Lower bounds from smaller clusters, for charges (−1, +2, +2, −3) of masses (10, 5, 3, 1) in a plane

Four point charges move in a continuous plane, with H = Σ pᵢ²/2mᵢ + Σᵢ<ⱼ qᵢqⱼ/rᵢⱼ and ħ = 1. Particles 1 to 4 have charges −1, +2, +2, −3 and masses 10, 5, 3, 1. E is the bottom of the spectrum, at zero total momentum. Labels such as 12 name groups of particles. Bound E by splitting H.

Bounds are rounded outwards (lower ones down, upper ones up), with each ν in the sums over pairs rounded down. Gaps, and percentages of them, come from the printed numbers.

If H is split into pieces, E is at least the sum of their ground energies. An attraction −g/r with kinetic energy νk²/2, where the momentum k is conjugate to the separation, has the ground energy −2g²/ν. An isolated pair has ν = 1/mᵢ + 1/mⱼ:
attracting pairs | g | ν | energy alone
12 | 2 | 0.3 | −80/3
13 | 2 | 13/30 | −18.46
24 | 6 | 1.2 | −60
34 | 6 | 4/3 | −54

Drop the repulsions (14, 23) and divide each particle's kinetic energy equally among its attractions. Rounded down, the pairs get ν₁₂ = 0.15; ν₁₃ = 0.2166; ν₂₄ = 0.6; ν₃₄ = 2/3, so E ≥ −2[4/0.15 + 4/0.2166 + 36/0.6 + 36/(2/3)] ≥ −318.27. Better, particle 1 gives 0.61 to 12 and 0.39 to 13; 2 gives 0.71 to 12 and 0.29 to 24; 3 gives 0.5 to 13 and 0.5 to 34; 4 gives 0.56 to 24 and 0.44 to 34. Then ν₁₂ = 0.203; ν₁₃ = 0.2056; ν₂₄ = 0.618; ν₃₄ = 0.6066, and E ≥ −2[4/0.203 + 4/0.2056 + 36/0.618 + 36/0.6066] ≥ −313.52.

At zero total momentum p₁ can be eliminated, and any combination Σcₙpₙ with cⱼ − cᵢ = 1 (and c₁ = 0) is conjugate to the separation of i and j. A semidefinite program picks
k₁₂ = p₂ + 0.407p₃ + 0.626p₄, ν₁₂ = 0.223
k₁₃ = 0.298p₂ + p₃ + 0.515p₄, ν₁₃ = 0.26
k₂₄ = −0.217p₂ + 0.172p₃ + 0.783p₄, ν₂₄ = 0.879
k₃₄ = 0.113p₂ − 0.342p₃ + 0.658p₄, ν₃₄ = 0.931
To three decimals, Σνk² is 0.299p₂² + 0.432p₃² + 1.098p₄² + 0.199p₂·p₃ + 0.199p₂·p₄ + 0.199p₃·p₄, and twice the kinetic energy is 0.3p₂² + 0.433p₃² + 1.1p₄² + 0.2p₂·p₃ + 0.2p₂·p₄ + 0.2p₃·p₄. Unrounded, the latter minus the former is positive semidefinite. So E ≥ −2[4/0.223 + 4/0.26 + 36/0.879 + 36/0.931] ≥ −225.90.

A triple can also keep part of a repulsion. Each takes a positive part of the kinetic form, which fixes its three ν (rounded here, with their shares of the isolated values; the rest of each is spent in triples that lack that pair). Its energy is at least inf (hφ)/φ for its Hamiltonian h and any φ > 0 (Barta). Here log φ is a polynomial of 255 terms in compactified distances, and Bernstein expansions verify the infimum. With optimized shares:
123: potential −0.6/r₁₂ − 0.92/r₁₃ + 0.76/r₂₃, with ν₁₂ = 0.08884 (30%), ν₁₃ = 0.16151 (37%), ν₂₃ = 0.03653 (6.8%). Its pair 13 alone would have −10.48, and the triple is above −11.373, by a smaller φ of 107 terms.
124: potential −1.4/r₁₂ − 2.16/r₂₄ + 1.89/r₁₄, with ν₁₂ = 0.1899 (63%), ν₂₄ = 0.3636 (30%), ν₁₄ = 0.1167 (11%). Its pair 24 alone would have −25.66, and the triple is above −26.461.
134: potential −1.08/r₁₃ − 1.44/r₃₄ + 1.11/r₁₄, with ν₁₃ = 0.2012 (46%), ν₃₄ = 0.2908 (22%), ν₁₄ = 0.0529 (4.8%). Its pair 34 alone would have −14.26, and the triple is above −17.219, by a smaller φ of 107 terms.
234: potential −3.84/r₂₄ − 4.56/r₃₄ + 3.24/r₂₃, with ν₂₄ = 0.8028 (67%), ν₃₄ = 0.9828 (74%), ν₂₃ = 0.1221 (23%). Its pair 34 alone would have −42.32, and the triple is above −57.681, by a smaller φ of 107 terms.
So E ≥ −11.373 − 26.461 − 17.219 − 57.681 ≥ −112.74.

From above, 200 correlated Gaussians give E ≤ −97.28, in ball arithmetic. Relative to that energy:
pieces | E ≥ | gap | seconds
pairs, equal shares | −318.27 | 227% | –
pairs, tuned shares | −313.52 | 222% | –
pairs, mixed momenta | −225.90 | 132% | 0.03
triples | −112.74 | 16% | 300
Thus −112.74 ≤ E ≤ −97.28, from the row for triples. Triples close 88% of the gap that pairs leave.

The rest is uncertified. The triples' own trial energies add up to −109.94, so up to about 18% of their gap comes from bounding them, and the rest from the splitting. With the repulsions dropped, the best triples would give about −215. In the Gaussian state the repulsion is 30.9 (14) and 39.5 (23), or 55% of the pairs' gap of 128.62. Each triple's mean in that state exceeds its bound. The last column is the loss, relative to |E|, of the best splitting without that triple and its copies.
triple | mean | excess, over all copies | loss without it
123 | −9.393 | 1.980 | 1.4%
124 | −22.010 | 4.451 | 8.4%
134 | −13.224 | 3.995 | 4.9%
234 | −52.661 | 5.020 | 43%

The relaxations' optimal ⟨1/r⟩, beside the Gaussian state's:
pairs | coupling | pairs' optimum | triples' optimum | Gaussians
12 | −2 | 35.9 | 21 | 20.0
13 | −2 | 30.8 | 17 | 14.1
14 | +3 | dropped | 8.0 | 10.3
23 | +4 | dropped | 8.8 | 9.87
24 | −6 | 27.3 | 17 | 16.7
34 | −6 | 25.8 | 16 | 16.1